The monomer–dimer gas on the kagome lattice

The infinite kagome lattice has sites A, B and C in each cell (r₁,r₂). The bonds are A–B, A–B(−1,0), A–C, A–C(0,−1), B–C, B–C(1,−1) and their translates, where a bare letter means cell 0. Dimers cover bonds, no two sharing a site, with activity z = 1. Bound the pressure p = lim (ln Z)/N per site.

Bounds are rounded outwards (lower ones down, upper ones up). Gaps and percentages come from the printed numbers.

By Heilmann–Lieb the matching polynomial's roots are real, with squares x ≤ 4(4 − 1) = 12. So p is the mean of g(x) = ½ ln(1 + x), whose derivatives alternate in sign. By Godsil, ⟨xᵏ⟩ counts closed walks of length 2k on the tree of self-avoiding paths.

From any site, the paths of 1, 2, … steps number 4, 12, 32, 88, 240, and the closed walks of 2, 4, … steps 4, 4² + 4×3 = 28, 4³ + 2×4×12 + 4×3² + 32 = 228, then 1996 and 18244.
With two rings of 3 bonds per cell, the mean first departs from that on the tree of all non-reversing paths at k = 3: 232 − 6×2/3 = 228.

For k = 0, 1, …, the moments mₖ = ⟨xᵏ⟩ begin 1, 4, 28, 228, 1996, 18244, 171640, 1648672. The means of (12 − x)xᵏ begin 8, 20, 108, 740, 5708, 47288.

A Gauss, Radau or Lobatto rule replaces the spectrum by a few weighted nodes with the same moments up to order K, fixing none, one or both ends of x's range as nodes. The others are the roots of a polynomial that is orthogonal under the weight which vanishes at those ends. The rule integrates a Hermite interpolant of g, whose remainder has one sign, so rules with a node at 0 give lower bounds and the others upper bounds.
K = 1: Lobatto gives (2/3) g(0) + (1/3) g(12), so p ≥ 0.427.
   Gauss gives g(4), so p ≤ 0.805.
K = 2: Radau gives (3/7) g(0) + (4/7) g(7), so p ≥ 0.594.
   Radau gives (16/19) g(5/2) + (3/19) g(12) ≈ 0.5275 + 0.2025, so p ≤ 0.730.
K = 3: Lobatto gives (29/81) g(0) + (500/891) g(27/5) + (8/99) g(12) ≈ 0 + 0.5208 + 0.1036, so p ≥ 0.624.
   Gauss, from the roots of 3x² − 29x + 32, gives 0.616945 g((29 − √457)/6) + 0.38305 g((29 + √457)/6) ≈ 0.25293 + 0.42908, so p ≤ 0.683.
K = 4: Radau, from the roots of 2x² − 25x + 61, gives (17/61) g(0) + 0.4475 g((25 − √137)/4) + 0.2738 g((25 + √137)/4) ≈ 0 + 0.3276 + 0.3176, so p ≥ 0.645.
   Radau, from the roots of 29x² − 235x + 196, gives 0.5424 g(0.9440) + 0.41374 g(7.1594) + (17/388) g(12) ≈ 0.1803 + 0.4343 + 0.0562, so p ≤ 0.671.
K = 5: Lobatto, from the roots of 49x² − 535x + 1076, gives (200/807) g(0) + 0.4112 g(2.659) + 0.31685 g(8.2598) + (31/1284) g(12) ≈ 0 + 0.2667 + 0.3526 + 0.0310, so p ≥ 0.650.
   Gauss, from the roots of 17x³ − 259x² + 968x − 496, gives 0.44370 g(0.60707) + 0.3507 g(4.983) + 0.20562 g(9.6455) ≈ 0.1052 + 0.3137 + 0.2432, so p ≤ 0.663.
K = 6: Radau, from the roots of 124x³ − 2234x² + 11371x − 14135, gives 0.207358 g(0) + 0.348457 g(1.8408) + 0.284736 g(6.2211) + 0.159449 g(9.9542) ≈ 0 + 0.1819 + 0.2815 + 0.1908, so p ≥ 0.6542.
   Radau, from the roots of 3200x³ − 43753x² + 141695x − 59572, gives 0.4042 g(0.4927) + 0.3329 g(4.215) + 0.2494 g(8.966) + 0.01348 g(12) ≈ 0.0810 + 0.2749 + 0.2867 + 0.0173, so p ≤ 0.6599.

Gaps are relative to the last row's midpoint, p ≈ 0.657, and some odd K are skipped.
K | p ≥ | p ≤ | gap/p
6 | 0.6542 | 0.6599 | 0.87%
7 | 0.6552 | 0.6580 | 0.43%
8 | 0.6561 | 0.6575 | 0.21%
10 | 0.65657 | 0.65691 | 0.052%
12 | 0.656686 | 0.656772 | 0.013%
14 | 0.656714 | 0.656738 | 0.0037%
16 | 0.6567223 | 0.6567284 | 0.00093%
These rules and 16 exact moments took 1 s. The Mayer series begins 2 − 7 + 38 − 499/2 ≈ −216.5, with growing terms. Over a range of z, K = 8 gives:
z | p ≥ | p ≤
1/4 | 0.299179 | 0.299189
1/2 | 0.45786 | 0.45802
1 | 0.6561 | 0.6575
2 | 0.8872 | 0.8937
4 | 1.142 | 1.163
10 | 1.501 | 1.559

The covered share of the sites is ρ = ⟨zx/(1 + zx)⟩. Its derivatives in x alternate too, and the rules without the top node are Padé approximants. These are the first few.
ρ ≤ 4z/(1 + 4z) = 0.8000
ρ ≥ 4z/(1 + 7z) = 0.5000
ρ ≤ (12z + 32z²)/(3 + 29z + 32z²) = 0.6875
ρ ≥ (8z + 44z²)/(2 + 25z + 61z²) ≥ 0.5909
ρ ≤ (68z + 560z² + 496z³)/(17 + 259z + 968z² + 496z³) ≤ 0.6460
K = 16 gives 0.626640 ≤ ρ ≤ 0.626701. The Bethe approximation, which ignores rings, gives p ≈ 0.6614, and that lies 0.71% of p above the upper bound. As z → ∞, the upper rule for ½⟨ln x⟩ puts the entropy of close-packed dimers at most 0.2965 per site, where the Brègman–Kahn–Lovász bound ln(4!)/8 is 0.3973.